Cutting a 14-site piece of the square lattice into fragments: lower bounds in the Hubbard model

The sites, with one orbital each, lie on a square grid:

     1   2   3   4
 5   6       7   8
 9  10  11  12
        13  14

The 17 nearest-neighbour bonds are 1–2–3–4, 5–6, 7–8, 9–10–11–12, 13–14, 1–6, 3–7, 4–8, 5–9, 6–10, 7–12, 11–13 and 12–14. The Hamiltonian is H = −t Σ hᵢⱼ + U Σ nᵢ↑nᵢ↓, where hᵢⱼ = Σσ (c†ᵢσ cⱼσ + h.c.) hops along a bond. Here t = 1 and U = 6, so energies are in units of t.

We bound E₀, the lowest energy of this finite lattice model with 12 electrons, using interacting pieces of at most six sites.

Bounds are rounded outwards (lower ones down, upper ones up, after a tiny safety margin that can shift even round values), unless marked “about”. Gaps and percentages come from the printed numbers.

From above, the best determinant found, which breaks spin symmetry with |n↑ − n↓| up to 0.87, gives −7.216 and a matrix-product state of bond dimension 200 gives E₀ ≤ −9.199, with a hopping energy of −12.8. For a lower bound, put xᵢ = nᵢ − 1 and qᵢ = xᵢ²/2. Since Σxᵢ = −2, the on-site terms equal 6Σqᵢ − 6, and any multiple μ(Σxᵢ + 2) can be subtracted. If H is cut into pieces, E₀ is at least the sum of their lowest eigenvalues, each taken over all electron numbers N and spins S (Anderson's bound).

Start with the bonds. Each term is shared equally among those of the 17 pieces that contain it. Here μ = −3. Like pieces share a row.

piece | how many | N, S | energy ≥
−h₁₂ + 3(q₁ + q₂) + (3/2)(x₁ + x₂) | 4 | 1, 1/2 or 2, 0 | −1.00001
−h₁₆ + 3q₁ + 2q₆ + (3/2)x₁ + x₆ | 8 | 2, 0 | −1.12489
−h₃₇ + 2(q₃ + q₇) + x₃ + x₇ | 5 | 2, 0 | −1.23607

So E₀ ≥ −4×1.00001 − 8×1.12489 − 5×1.23607 = −19.17951. The pieces' ground states disagree: ⟨q₃⟩ is 0.122 in {2, 3} but 0.138 in {3, 7} (the symmetry-averaged trial state has 0.143). Moving a little of a term to the piece where it contributes the higher energy raises the sum.

The next table tunes the shares, then adds a free-electron piece that spans the whole graph (its minimum is −Σ|one-electron levels|), and then lets overlapping pieces trade terms Sᵢ·Sⱼ, xᵢxⱼ and longer hops that cancel in the sum. Each entry has its own tuned μ. A piece that lies inside a larger one is dropped. A linking piece is a bond that those rings miss, with its neighbours if that makes at most six.

pieces | how many | sites in each | equal | tuned | free piece | trades | gap/hopping energy | seconds
bonds | 17 | 2 | −19.18 | −18.81 | −15.00 | −15.00 | 45% | 1
stars (a site and its neighbours) | 14 | 3–4 | −13.19 | −12.39 | −12.38 | −12.10 | 23% | 1.5
connected triples | 26 | 3 | −14.81 | −14.14 | −13.52 | −12.91 | 29% | 2.1
squares with linking pieces | 8 | 4–6 | −12.26 | −10.73 | −10.73 | −10.56 | 11% | 7.8
connected sets of four | 37 | 4 | −13.97 | −10.99 | −10.99 | −10.76 | 12% | 11
bonds with all their neighbours | 8 | 4–6 | −11.99 | −9.86 | −9.86 | −9.86 | 5.2% | 21

For the bonds with all their neighbours, the three steps remove 76%, 0% and 0% of the equal shares' gap. Without the free piece, the tuned bonds do worse than simply dropping U, which gives about −17.64.

Here is a whole certificate on the bonds with all their neighbours, with the shares from the column “tuned” rounded. Here μ = −1.9, which leaves a constant of −2.2. Four pieces are left with no terms. Copies are images under the twofold symmetry of H. A piece's slack is its mean in the symmetry-averaged trial state less its bound.

piece | copies | N, S | energy ≥ | slack
−h₁₂ − 0.5(h₁₆ + h₂₃) + 4.6(q₁ + q₂) + q₃ + q₆ + 1.4(x₁ + x₂) + 0.3(x₃ + x₆) | 1 | 4, 0 | −1.146 | 0.186
−0.5(h₁₆ + h₁₀,₁₁) − (h₅₆ + h₅₉ + h₆,₁₀ + h₉,₁₀) + 1.4q₁ + 6(q₅ + q₉) + 5q₆ + 4.9q₁₀ + 1.1q₁₁ + 0.5x₁ + 1.9(x₅ + x₉) + 1.6x₆ + 1.5x₁₀ + 0.4x₁₁ | 2 | 5, 1/2 | −2.173 | 0.156
−0.5(h₇,₁₂ + h₁₀,₁₁) − (h₁₁,₁₂ + h₁₁,₁₃ + h₁₂,₁₄ + h₁₃,₁₄) + 1.1(q₇ + q₁₀) + 4.9(q₁₁ + q₁₂) + 6(q₁₃ + q₁₄) + 0.4(x₇ + x₁₀) + 1.5(x₁₁ + x₁₂) + 1.9(x₁₃ + x₁₄) | 1 | 5, 1/2 | −2.189 | 0.183

So E₀ ≥ −2.2 − 1.146 − 2×2.173 − 2.189 = −9.881. The slacks of all copies add up to 0.681, which is this certificate's gap up to rounding, and 46% of that lies in the piece on {1, 5, 6, 9, 10, 11} and its image. The best entry in the table of all the cuts gives −9.86 ≤ E₀ ≤ −9.199.